Two-electron density-matrix bounds for triplet AsH, (6e, 5o)

The bond length is set to 1.54 Å. H is the Coulomb Hamiltonian of 6 electrons in the 5 natural orbitals of a ³A₂ CASSCF/cc-pVDZ solution, with 14 inner orbitals (7 a₁, 1 a₂, 3 b₁, 3 b₂) kept full. This finite model is defined by its integrals in double precision, and its lower bounds say nothing about the continuum.

Orbitals (C2v labels; main atomic weights):
1 (a₁): As 4sσ
2 (a₁): σ; As 4p 52%, H 1s 47%
3 (b₁), 4 (b₂): As 4pπ
5 (a₁): σ*; H 1s 46%, As 4p 44%

The determinant Φ with occupations |22110⟩ and unpaired spins up lies at −2234.7283 hartree. E is H's lowest triplet eigenvalue, in millihartree (mEh) from there, and −E will be called the correlation energy. How closely does each positivity condition bound E, and what does it forbid?

Energy bounds are rounded outwards (lower ones down, upper ones up). The gaps and percentages that follow come from the printed numbers, and are rounded up where marked ≤.

⟨H⟩ is linear in the one- and two-electron density matrices (the moments), so its minimum under conditions that every state obeys is a lower bound, here certified in interval arithmetic. The minimizing moments are called the optimum. With annihilators a, occupations n = a†a and their total N, ⟨B†B⟩ ≥ 0 for any linear combination B of monomials aa (D), a†a† (Q) or a†a (G). With S_z = S = 1, the sum rules are ⟨X(N↑ − 4)⟩ = ⟨X(N↓ − 2)⟩ = ⟨XS₊⟩ = 0 for X = 1 or a†a. They fix 6 ↑↑, 8 ↑↓ and 1 ↓↓ electron pairs, and 0, 3 and 3 hole pairs. The 165 distinct moments fill blocks of these sizes.
operators | A₁ | A₂ | B₁ | B₂
D, Q, ΔS_z = 0 | 11 | 2 | 6 | 6
D, Q, ΔS_z = ±1 | 3 | 1 | 3 | 3
G, ΔS_z = 0 | 22 | 4 | 12 | 12
G, ΔS_z = ±1 | 11 | 2 | 6 | 6

H couples Φ by V = 129 mEh to a function with occupations |20112⟩ that lies Δ = 1033 above it, so those two alone reach about Δ/2 − √(V² + Δ²/4) = −16. Full CI (12 ³A₂ functions) gives a state Ψ with the leading weights |22110⟩ 0.978, |20112⟩ 0.015, |12111⟩ 0.0033, |21111⟩ 0.0023, |02112⟩ 0.00066 and occupations 1.995, 1.967, 1.000, 1.000, 0.037. Ψ proves E ≤ −21.1394 and is numerically exact, so a lower bound's gap to that is its own slack.

In the ladder, Pauli caps each spin orbital at one electron. An eigenvalue is the least value of a condition's mean square over B with coefficients of norm 1, and the last column has those below −10⁻⁵ of the next two conditions, at each optimum.
conditions | E ≥ | gap | gap over −E | seconds | eigenvalues
D | −1708 | 1686.8606 | 7980% | 0.03 | Q −2.0, G −6.4
D+Pauli | −759 | 737.8606 | 3490% | 0.02 | Q −0.91, G −2.7
DQ | −24.25 | 3.1106 | 15% | 0.04 | G −0.014
DG | −23.113 | 1.9736 | 9.3% | 0.06 | Q −0.0096
DQG | −21.1395 | 0.0001 | ≤ 0.00048% | 0.07 | –

D alone lets orbital 2 [σ] hold 2.94 electrons, and Pauli closes 56% of the D gap.

The D+Pauli optimum violates Q, for example on orbitals 1 [As 4sσ] and 2 [σ]. Take B₁ = a†₁↑a†₁↓ and B₂ = a†₂↑a†₂↓.
rounded mean of | Ψ | D+Pauli
B₁†B₁ = (1−n₁↑)(1−n₁↓) = 1 − n₁↑ − n₁↓ + n₁↑n₁↓ | 0.001 | 0.247
B₂†B₂ = (1−n₂↑)(1−n₂↓) = 1 − n₂↑ − n₂↓ + n₂↑n₂↓ | 0.015 | −0.052
B₁†B₂ = a₁↓a₁↑a†₂↑a†₂↓ = a†₂↑a†₂↓a₁↓a₁↑ | 0.003 | −0.813
The last column's −0.052 for B₂ is already impossible, and the cross term makes it worse. For B = B₁ + B₂, ⟨B†B⟩ = 0.247 − 0.052 − 2×0.813 = −1.431, against 0.022 in Ψ. In all, Q closes 99.6% of the D+Pauli gap. Imposing this 2×2 block alone gives E ≥ −702, or 7.8% of the gain from Q. All of Q on these 2 orbitals gives E ≥ −564, or 27% of that gain.

The DQ optimum violates G, for example on orbital 5 [σ*]. For B = a†₅↑a₅↓, B†B = (1−n₅↑)n₅↓ = n₅↓ − n₅↑n₅↓ has the mean 0.001 in Ψ, but −0.006 in that optimum. In all, G closes 99.997% of the DQ gap. Imposing this inequality alone gives E ≥ −23.59, or 21% of the gain from G.

The DG optimum violates Q, for example on orbitals 1 [As 4sσ], 2 [σ] and 5 [σ*]. Take B₁ = a†₅↑a†₅↓, B₂ = a†₂↑a†₂↓ and B₃ = a†₁↑a†₁↓.
rounded mean of | Ψ | DG
B₁†B₁ = (1−n₅↑)(1−n₅↓) = 1 − n₅↑ − n₅↓ + n₅↑n₅↓ | 0.978 | 0.975
B₂†B₂ = (1−n₂↑)(1−n₂↓) = 1 − n₂↑ − n₂↓ + n₂↑n₂↓ | 0.015 | 0.014
B₃†B₃ = (1−n₁↑)(1−n₁↓) = 1 − n₁↑ − n₁↓ + n₁↑n₁↓ | 0.001 | 0.002
B₁†B₂ = a₅↓a₅↑a†₂↑a†₂↓ = a†₂↑a†₂↓a₅↓a₅↑ | −0.121 | −0.125
B₁†B₃ = a₅↓a₅↑a†₁↑a†₁↓ = a†₁↑a†₁↓a₅↓a₅↑ | −0.025 | −0.047
B₂†B₃ = a₂↓a₂↑a†₁↑a†₁↓ = a†₁↑a†₁↓a₂↓a₂↑ | 0.003 | −0.002
For B = B₁ + 4B₂ + 4B₃, the last column gives ⟨B†B⟩ = 0.975 + 16×0.014 + 16×0.002 − 8×0.125 − 8×0.047 − 32×0.002 = −0.209, against 0.162 in Ψ. In all, Q closes 99.99% of the DG gap. Imposing this 3×3 block alone gives E ≥ −21.598, or 77% of the gain from Q. All of Q on these 3 orbitals gives E ≥ −21.349, or 89% of that gain.

The optima's moments, here and above, are uncertified. In this selection, n with no arrow counts both spins, and S is an orbital's spin.
rounded mean of | Ψ | DQG | DQ
n₁ | 1.995 | 1.995 | 1.990
n₂ | 1.967 | 1.967 | 1.965
n₃, n₄ | 1.000 | 1.000 | 1.003
n₅ | 0.037 | 0.037 | 0.039
a†₅↑a†₅↓a₂↓a₂↑ | −0.121 | −0.121 | −0.132
a†₅↑a†₅↓a₁↓a₁↑ | −0.025 | −0.025 | −0.041
S₃·S₄ | 0.250 | 0.250 | 0.241

So −21.1395 ≤ E ≤ −21.1394.